Moment hierarchy for a Kitaev–Heisenberg-type model on the hyperoctagon lattice, K = −1, J = 1

Spins 1/2 with Pauli matrices σ = (X, Y, Z) sit on the infinite hyperoctagon lattice (the cubic three-coordinated net (10,3)-a). Its 3D cell has four sites (A1 to A4), and A4(1,0,0) is A4 shifted by (1,0,0) cells. Each cell's six bonds are equivalent, with K = −1: x-bonds A1–A2, A3–A4(1,0,0); y-bonds A1–A3(0,1,0), A2–A4; z-bonds A1–A4(0,0,−1), A2–A3.
H = Σ K σᵞᵢσᵞⱼ + J Σ σᵢ·σⱼ counts each bond once, with J = 1. Here γ is the bond's own axis. Bound the ground-state energy per site, e.

Bounds and proved ranges are rounded outwards (lower ends down, upper ends up), and a tiny safety margin can shift even round values. Gaps and percentages come from the printed numbers.

Let k be the mean of ⟨σᵞσᵞ⟩ over the bonds and c that of ⟨σ·σ⟩ over the bonds. Then e = −1.5 k + 1.5 c. A symmetry that permutes the bonds' axes permutes X, Y and Z with them, by a rotation that includes time reversal if the permutation is odd. One bond is diagonal in Bell states, with levels −2, 2, 0, 0. Term by term, e ≥ −(3/2) × 2 = −3.0000.

Any state bounds e from above. These repeat a unit along the given cell vectors, perhaps with commuting or disjoint gates on top, so that interval arithmetic can evaluate them on the infinite lattice.
optimized unit | repeated by | e ≤
four unentangled spins | (1,0,0) (0,1,0) (0,0,1) | −1 + 10⁻⁶
four spins with 6 commuting gates exp(−iθSᶻSᶻ), one a bond, in local axes | (1,0,0) (0,1,0) (0,0,1) | −1.2071
one 16-site cluster | (1,1,2) (1,−1,0) (0,1,−1) | −1.3200
one 16-site cluster joined by four 4-site gates | (1,1,2) (1,−1,0) (0,1,−1) | −1.4327

The matrix ⟨P†Q⟩ over any list of operators is positive semidefinite in every state. A ground state averaged over symmetries keeps its energy, so entries can be equated under translations and 24 point operations, and many vanish or coincide by spin symmetries and time reversal. Optimizing over the remaining entries, or moments, is a semidefinite program, whose dual certificate is verified in interval arithmetic. The list is centred on A1, with 1 included, and reach is the sum of an operator's sites' distances from the centre, in bonds. For example, with A1, A2, A3(0,1,0), A4(0,0,−1) as sites 0 to 3, the matrix's real part includes
P \ Q | X₀ | X₁ | X₂ | iZ₀Y₂ | iZ₀Y₃
X₀ | 1 | k | ⟨X₀X₂⟩ | k | ⟨X₀X₂⟩
X₁ | k | 1 | ⟨X₁X₂⟩ | 0 | 0
X₂ | ⟨X₀X₂⟩ | ⟨X₁X₂⟩ | 1 | −⟨X₀X₂⟩ | 0
iZ₀Y₂ | k | 0 | −⟨X₀X₂⟩ | 1 | ⟨X₁X₂⟩
iZ₀Y₃ | ⟨X₀X₂⟩ | 0 | 0 | ⟨X₁X₂⟩ | 1

rung | operators added (how many) | moments | e ≥ | relative gap to −1.4327 | uncertified k, c | seconds
1 | X, Y, Z to reach 1 (12); H's own bond strings to reach 1 (9) | 4 | −1.7321 | 21% | −0.43, −1.59 | <0.1
2 | X, Y, Z to reach 5 (243); H's own bond strings to reach 5 (63) | 308 | −1.7321 | 21% | −0.45, −1.60 | 0.1
3 | other Pauli strings on bonds to reach 3 (54) | 350 | −1.5847 | 11% | −0.47, −1.52 | 0.2
4 | products of spins two steps apart to reach 2 (81) | 570 | −1.5665 | 9.3% | −0.47, −1.51 | 0.3
5 | three-spin products to reach 2 (81) | 1232 | −1.5649 | 9.2% | −0.47, −1.51 | 0.9
6 | X, Y, Z to reach 7 (594); H's own bond strings to reach 7 (135); other Pauli strings on bonds to reach 7 (270); products of spins two steps apart to reach 4 (216); three-spin products to reach 5 (324) | 6320 | −1.5307 | 6.8% | −0.44, −1.46 | 71
Three-spin products live on connected triples.

Starting from rung 5's −1.5649, each group of operators is either dropped or extended by one shell, and the extensions' gains were used to choose rung 6:
operators | e ≥ if dropped | next reach (how many) | moments | e ≥ if extended
X, Y, Z | −1.6047 | 6 (387) | 1838 | −1.5609
H's own bond strings | −1.5662 | 7 (135) | 1624 | −1.5614
other Pauli strings on bonds | −1.5985 | 5 (126) | 1495 | −1.5554
products of spins two steps apart | −1.5800 | 4 (216) | 1957 | −1.5607
three-spin products | −1.5665 | 3 (243) | 1600 | −1.5541
Dropping X, Y, Z costs most, 0.0398 or 30% of that rung's gap. Of the extensions that were run, that of three-spin products gains most, 0.0108 or 8.2% of that rung's gap.

Rung 6 raises the −3.0000 found by hand to −1.5307, with a separate certificate that isn't printed. So −1.5307 ≤ e ≤ −1.4327, which is 0.4327 to 0.5307 below the unentangled state's −1. Diagonalizing 16 sites with periods (1,2,1) (1,0,1) (1,0,−1) gives an uncertified −1.5385, which the lower bound rules out for the infinite lattice. Minimizing and maximizing a mean under rung 5 and e ≤ −1.4327 bounds it too.
symmetry-averaged mean | rung 6, uncertified | best trial state | proved range
k | −0.444 | −0.441 | −0.539 to −0.162
c | −1.464 | −1.396 | −1.543 to −1.118

At other values of J, rung 5 and a state with commuting gates, its repeating unit and angles chosen afresh for each row, give these bounds, beside the rung's uncertified means:
J | e ≥ | e ≤ | relative gap | k | c
0.25 | −0.7104 | −0.6851 | 3.7% | 0.50 | 0.10
0.5 | −0.7501 | −0.7499 | 0.027% | 0.33 | −0.33
0.75 | −1.0187 | −0.9343 | 9.0% | −0.31 | −1.31
1.25 | −2.1356 | −1.9089 | 12% | −0.49 | −1.53
1.5 | −2.7103 | −2.4269 | 12% | −0.50 | −1.54
2 | −3.8635 | −3.4640 | 12% | −0.50 | −1.54